The one-dimensional soft-Coulomb model of H–He–H

Four electrons on a continuous line repel by w(r) = 1/√(r² + 1), in atomic units. Fixed nuclei of charges 1, 2 and 1 at x = −4, 0 and 4 attract each with v(x) = −1/√((x + 4)² + 1) − 2/√(x² + 1) − 1/√((x − 4)² + 1). E is the lowest triplet, and E′ the second triplet. Nuclear repulsion is not included.

Bounds, including those on v and orbital energies, are rounded outwards (lower ones down, upper ones up). Gaps come from the printed numbers.

Cutting the line at ±24 with Neumann conditions can only lower E, and v ≥ −0.169 outside. With one, two, three or four electrons out there, their repulsion dropped and the rest bounded as below, the energy is at least −4.097 − 0.169 = −4.266, −3.287 − 2 × 0.169 = −3.625, −1.991 − 3 × 0.169 = −2.498 or −4 × 0.169 = −0.676. So a lower bound for |x| < 24 holds on the whole line, up to −4.266.

At the nuclei, v(0) = −1/√17 − 2 − 1/√17 = −2.485 and v(4) = −1/√65 − 2/√17 − 1 = −1.609. Inside the cuts, orbitals 1 to 6 have energies of at least −1.991, −1.435, −1.316, −1.106, −0.827, −0.631. Dropping w gives E ≥ −2 × 1.991 − 1.435 − 1.316 = −6.733.

A preliminary trial state gives E ≤ −4.64. Bazley's inequality w ≥ P[P(w + c)⁻¹P]⁻¹P − c holds for any projection P and shift c > 0. If P keeps the orbital products with energy under the cutoff −4.64 + 6c, all others stay at or above −4.64, and a finite matrix gives the bound. Projected singly, the pairs in the orbitals (1,1,2,3), even or odd under exchange, would trade means for harmonic means:
pair | number | ⟨w⟩ | 1/⟨1/(w + 0.05)⟩ − 0.05
(1,1) even | 1 | 0.743 | 0.675
(1,2) odd | 1.5 | 0.443 − 0.060 ≈ 0.383 | 0.333
(1,2) even | 0.5 | 0.443 + 0.060 ≈ 0.503 | 0.401
(1,3) odd | 1.5 | 0.323 − 0.017 ≈ 0.306 | 0.275
(1,3) even | 0.5 | 0.323 + 0.017 ≈ 0.340 | 0.281
(2,3) odd | 1 | 0.396 − 0.178 ≈ 0.218 | 0.182
First order is about −6.733 + 0.743 + 1.5 × 0.383 + 0.5 × 0.503 + 1.5 × 0.306 + 0.5 × 0.340 + 0.218 ≈ −4.317. The cutoff −4.34 keeps 438 triplets and gives −4.665. The best trial state's main configurations in the first eight orbitals have these uncertified weights.
orbitals | energy | in that matrix's lowest state | in the best trial state
(1,1,2,3) | −2 × 1.991 − 1.435 − 1.316 = −6.733 | 0.5388 | 0.5355
(1,1,3,4) | −2 × 1.991 − 1.316 − 1.106 = −6.404 | 0.3190 | 0.3169
(1,1,2,5) | −2 × 1.991 − 1.435 − 0.827 = −6.244 | 0.0729 | 0.0730
(1,1,4,5) | −2 × 1.991 − 1.106 − 0.827 = −5.915 | 0.0366 | 0.0368
(1,1,3,6) | −2 × 1.991 − 1.316 − 0.631 = −5.929 | 0.0142 | 0.0139
(1,2,3,5) | −1.991 − 1.435 − 1.316 − 0.827 = −5.569 | 0.0047 | 0.0058
(2,2,3,4) | −2 × 1.435 − 1.316 − 1.106 = −5.292 | 0.0031 | 0.0039
all others | – | 0.0107 | 0.0142

Rayleigh–Ritz with walls at ±24 gives upper bounds, and gaps are relative to w's effect, 2.08.
c | cutoff | Neumann states | lower | upper | gap | time
0.05 | −4.34 | 438 | −4.665 | −4.650 | 0.72% | 0.25 s
0.15 | −3.74 | 1236 | −4.6586 | −4.6516 | 0.34% | 1.1 s
So −4.6586 ≤ E ≤ −4.6516. The trial state has ⟨Σw⟩ ≈ 1.87 and largest natural occupations 1.982, 0.999, 0.999, 0.015, with 1.03, 1.94 and 1.03 electrons nearest to x = −4, 0 and 4.

The same method encloses the other state.
state | bound without w (inside the cuts) | main orbitals and weight | lower | upper | minus E
second triplet | −6.523 | (1,2,2,3), 51% | −4.2916 | −4.2843 | [0.3600, 0.3743]

Moving the three nuclei gives:
spacings | nuclear repulsion | that plus E | E′ − E
3, 3 | 4w(3) + w(6) = 1.4293 | [−3.542, −3.527] | [0.279, 0.320]
3.5, 3.5 | 4w(3.5) + w(7) = 1.2403 | [−3.560, −3.545] | [0.327, 0.358]
4, 4 | 4w(4) + w(8) = 1.09418 | [−3.5645, −3.5574] | [0.3600, 0.3743]
4.5, 4.5 | 4w(4.5) + w(9) = 0.9782 | [−3.578, −3.561] | [0.367, 0.399]
5.5, 5.5 | 4w(5.5) + w(11) = 0.8061 | [−3.585, −3.568] | [0.377, 0.416]